Order of two Bloch levels at S in a rectangular lattice with plane group p2mm

A particle in the infinite continuum has H = −∇² + V, with

V = 0.1 C₁ − 0.1 C₂
C₁ = cos y
C₂ = cos x cos y

The coordinates are the phases bᵢ·r of the cell's reciprocal basis, so ∇² = ∂x² + 0.5∂y², with energies in units of ħ²b₁²/2m. Reciprocal vectors G = (h, j) have integer entries, and |G|² = h² + 0.5j².

At Bloch vector k = (1/2, 1/2), sector A is even under (x, y) → (x, −y), and odd under (−x, y). Sector B is even under (−x, y), and odd under (x, −y). Bound their lowest levels, E_A and E_B, and Δ = E_B − E_A.

Bounds are rounded outwards (lower ones down, upper ones up). Percentages and bounds on Δ come from the printed numbers.

Term by term, V ≥ v = −(0.1×1 + 0.1×1) = −0.2.

Sector A has symmetrized waves of kinetic energy 0.375, 1.375, 2.375, …, of which six are needed.

function | kinetic energy t | mean square
f₁ = sin(x/2) cos(y/2) | 0.375 | 1/4
f₂ = sin(x/2) cos(3y/2) | 1.375 | 1/4
f₃ = sin(3x/2) cos(y/2) | 2.375 | 1/4
f₄ = sin(3x/2) cos(3y/2) | 3.375 | 1/4
f₅ = sin(x/2) cos(5y/2) | 3.375 | 1/4
f₆ = sin(3x/2) cos(5y/2) | 5.375 | 1/4

C₁f₁ = (1/2) f₁ + (1/2) f₂
C₂f₁ = −(1/4) f₁ − (1/4) f₂ + (1/4) f₃ + (1/4) f₄
Vf₁ = 0.075 f₁ + 0.075 f₂ − 0.025 f₃ − 0.025 f₄
C₁f₂ = (1/2) f₁ + (1/2) f₅
C₂f₂ = −(1/4) f₁ + (1/4) f₃ − (1/4) f₅ + (1/4) f₆
Vf₂ = 0.075 f₁ − 0.025 f₃ + 0.075 f₅ − 0.025 f₆

So f₁ has energy θ = 0.375 + 0.075 = 0.45, and squared couplings (after normalization) w₂ = 0.075² = 0.005625, w₃ = 0.025² = 0.000625 and w₄ = 0.025² = 0.000625. Orthogonal to f₁ and f₂, H ≥ t + v ≥ 2.375 − 0.2 = 2.175. So E = 0.4434 is a lower bound if the Schur complement of H − E on f₁ and f₂ is nonnegative. Each other function lowers that by at most the product of its couplings over t + v − E, which leaves 1/4 × [[a, b], [b, c]], with
a = 0.0066 − 0.000625/1.7316 − 0.000625/2.7316 ≥ 0.00601
c = 0.9316 − 0.000625/1.7316 − 0.005625/2.7316 − 0.000625/4.7316 ≥ 0.92904
|b| = |0.075 − 0.000625/1.7316| ≤ 0.07464
As a > 0 and ac ≥ b², E_A ≥ 0.4434. From above, f₁ + u f₂ has energy (0.45 + 0.15 u + 1.375 u²)/(1 + u²), and u = −0.081 gives E_A ≤ 0.4440.

Sector B starts at t = 0.375, 1.375, 2.375, …, of which six are needed.

function | t | mean square
g₁ = cos(x/2) sin(y/2) | 0.375 | 1/4
g₂ = cos(x/2) sin(3y/2) | 1.375 | 1/4
g₃ = cos(3x/2) sin(y/2) | 2.375 | 1/4
g₄ = cos(3x/2) sin(3y/2) | 3.375 | 1/4
g₅ = cos(x/2) sin(5y/2) | 3.375 | 1/4
g₆ = cos(3x/2) sin(5y/2) | 5.375 | 1/4

C₁g₁ = −(1/2) g₁ + (1/2) g₂
C₂g₁ = −(1/4) g₁ + (1/4) g₂ − (1/4) g₃ + (1/4) g₄
Vg₁ = −0.025 g₁ + 0.025 g₂ + 0.025 g₃ − 0.025 g₄
C₁g₂ = (1/2) g₁ + (1/2) g₅
C₂g₂ = (1/4) g₁ + (1/4) g₃ + (1/4) g₅ + (1/4) g₆
Vg₂ = 0.025 g₁ − 0.025 g₃ + 0.025 g₅ − 0.025 g₆

Here θ = 0.375 − 0.025 = 0.35, and w₂ = 0.025² = 0.000625, w₃ = 0.025² = 0.000625 and w₄ = 0.025² = 0.000625. Keeping g₁ and g₂, with E = 0.3488 below 2.375 − 0.2:
a = 0.0012 − 0.000625/1.8262 − 0.000625/2.8262 ≥ 0.00063
c = 1.0262 − 0.000625/1.8262 − 0.000625/2.8262 − 0.000625/4.8262 ≥ 1.0255
|b| = |0.025 + 0.000625/1.8262| ≤ 0.02535
As a > 0 and ac ≥ b², E_B ≥ 0.3488. From above, g₁ + u g₂ has energy (0.35 + 0.05 u + 1.375 u²)/(1 + u²), and u = −0.024 gives E_B ≤ 0.3494.

So far −0.0952 ≤ Δ ≤ −0.094, which already puts B lower. Now let P project on a sector's n functions of least kinetic energy, listed above or not. Ritz's upper bound ignores the rest. Schur's lower bound keeps the couplings to them, but lowers V to −0.2 among them. Aronszajn's lowers W = V + 0.2 ≥ 0 to WP(PWP)⁻¹PW, and also bounds the second level, which Temple's inequality needs.

sector | n | Ritz (upper) | Schur | Aronszajn | Temple | (upper − best lower)/splitting | time
A | 1 | 0.4500 | 0.4417 | 0.4419 | 0.4408 | 8.6% | 3 ms
A | 3 | 0.44370 | 0.44346 | 0.44346 | 0.44301 | 0.25% | 2 ms
A | 8 | 0.44347676 | 0.44347673 | 0.44347673 | 0.44347662 | 3.2×10⁻⁵% | 2 ms
B | 1 | 0.3500 | 0.3486 | 0.3486 | 0.3477 | 1.5% | 2 ms
B | 3 | 0.34906 | 0.34882 | 0.34882 | 0.34841 | 0.25% | 3 ms
B | 8 | 0.34884100 | 0.34884097 | 0.34884097 | 0.34884084 | 3.2×10⁻⁵% | 3 ms

Hence −0.09463579 ≤ Δ ≤ −0.09463573, and B is lower. Among all the levels at this k (uncertified), E_A is band 4 and E_B is band 2.

First-order perturbation theory gives Δ = −0.1. Second order gives 0.45 − 0.005625/1 − 0.000625/2 − 0.000625/3 ≈ 0.443854 for A, which is provably too high, by about 0.40% of |Δ|. For B it gives 0.35 − 0.000625/1 − 0.000625/2 − 0.000625/3 ≈ 0.348854, which is provably too high, by about 0.014% of |Δ|.

Against E_A ≈ 0.4434767, at n = 3 the Ritz value, 0.4436934, is 0.0002167 too high and the Schur bound, 0.4434622, is 0.0000145 too low. The omitted part of the state has mean kinetic energy 3.4 and mean potential −0.02 (uncertified), where the bound assumes −0.2. Giving every omitted function the least of their kinetic energies, 3.375, makes the Schur bound 0.4434616, which changes its error by under 5%.